The first electron miniband of a CdZnSe/ZnSe superlattice with five layers in 18 nm

At zero in-plane momentum, an electron's envelope u(z) has H = −(d/dz) p (d/dz) + V, with p = (38.1/m) meV nm² for a relative mass m. These model layers repeat without end:

layer | material | d (nm) | V (meV) | m
1 | ZnSe | 1.5 | 250 | 0.16
2 | Cd0.3Zn0.7Se | 6 | 0 | 0.14
3 | ZnSe | 1 | 250 | 0.16
4 | Cd0.3Zn0.7Se | 7 | 0 | 0.14
5 | Cd0.15Zn0.85Se | 2.5 | 120 | 0.15

Enclose miniband 1 for all Bloch vectors, in meV.

All bounds are rounded outwards (lower ones down, upper ones up). Widths, gaps and percentages come from the printed bounds.

A free (Neumann) cut lets u jump, so it can only lower the levels. A hard (Dirichlet) one forces u = 0, and can only raise them. Neither leaves any dependence on the Bloch vector. Cutting all five interfaces leaves boxes with levels V + p(jπ/d)², from j = 0 if free and j = 1 if hard. Here p ≈ 238.13, 272, 238.13, 272, 254 and pπ²/d² ≈ 1045, 74.6, 2350, 54.8, 401. Rounded outwards, the free levels start 0, 0 and the hard ones 55, 75.

Cutting through the middles of layers 1 and 3 leaves two wells.

between layers | lowest free levels ≥ | lowest hard levels ≤
1 and 3 | 27.36 | 51.17
3 and 1 | 22.90, 92.61 | 32.47, 124.67

Sorted, these put miniband 1 in [22.90, 32.47] and miniband 2 above 27.36, which doesn't separate them.

Each level is certified by a count. A layer's solution with end values u and w gives ⟨H − E⟩ = a(u² + w²) − 2buw, where q = √(|E − V|/p), a = pq cot qd and b = pq/sin qd (hyperbolic if E < V). Adding these forms gives an exact Schur complement, a cyclic matrix in which neighbouring interfaces couple by −b (the last by +b if u is antiperiodic). So the levels below E number Σ ⌊qd/π⌋, over layers with E > V, plus that matrix's negative pivots (Wittrick–Williams).

By Floquet theory the bottom of miniband 1 is the first periodic level. At E = 24.73, with p and q unrounded in the later columns:

layer | E − V | q | qd | a | b
1 | −225.27 | 0.9726 | 1.459 | 258.074 | 113.842
2 | 24.73 | 0.3014 | 1.809 | −19.893 | 84.415
3 | −225.27 | 0.9726 | 0.973 | 308.869 | 204.347
4 | 24.73 | 0.3014 | 2.110 | −49.103 | 95.609
5 | −95.27 | 0.6124 | 1.531 | 170.829 | 70.598

From the interface before layer 1, the diagonal is 428.903, 238.181, 288.976, 259.766, 121.726 and the corner entry −70.598. These rounded entries have pivots 429, 208, 255, 95.8, 0.23, of the same signs as the exact ones, so the count is 0 + 0 = 0 and the bottom is above 24.73.

The top of miniband 1 is the first antiperiodic level. At E = 25.68:

layer | E − V | q | qd | a | b
1 | −224.32 | 0.9706 | 1.456 | 257.702 | 113.992
2 | 25.68 | 0.3072 | 1.843 | −23.344 | 86.796
3 | −224.32 | 0.9706 | 0.971 | 308.587 | 204.475
4 | 25.68 | 0.3072 | 2.150 | −54.710 | 99.909
5 | −94.32 | 0.6094 | 1.523 | 170.221 | 70.838

From the interface before layer 1, the diagonal is 427.923, 234.358, 285.243, 253.877, 115.511 and the corner entry 70.838. These rounded entries have pivots 428, 204, 248, 85.5, −0.026, of the same signs as the exact ones, so the count is 0 + 1 = 1 and the top is below 25.68.

Bisecting on the same count gives the levels for each choice of cut:

cut at | bottom ≥ | top ≤ | excess over the last row's width | time
every interface | 0 | 55 | 5739% | –
every barrier | 22.90 | 32.47 | 916% | 0.2 s
middle of layer 1 only | 24.46 | 25.74 | 36% | 77 ms on average
middle of layer 2 only | 23.47 | 27.36 | 313% | –
middle of layer 3 only | 22.97 | 32.16 | 876% | –
middle of layer 4 only | 24.5 | 36.7 | 1195% | –
middle of layer 5 only | 22.56 | 27.31 | 404% | –
no cut | 24.738 | 25.680 | – | 0.1 s

The free cut in layer 3 loses about 1.8 at the bottom. Adding γu² just after it and subtracting γu² just before it changes nothing in the uncut crystal, but makes the bound 24.081 at γ = 24, 24.737 at γ = 48 and 17.160 at γ = 95 meV nm. These γ are chosen from the uncut crystal's edge state, as about half, once and twice its p(du/dz)/u ≈ 47.5 there.

With no cut, the bottom is also at most 24.739 and the top at least 25.679, so the width lies in [0.940, 0.942]. Miniband 2 starts in [39.239, 39.240], so the gap above lies in [13.559, 13.561].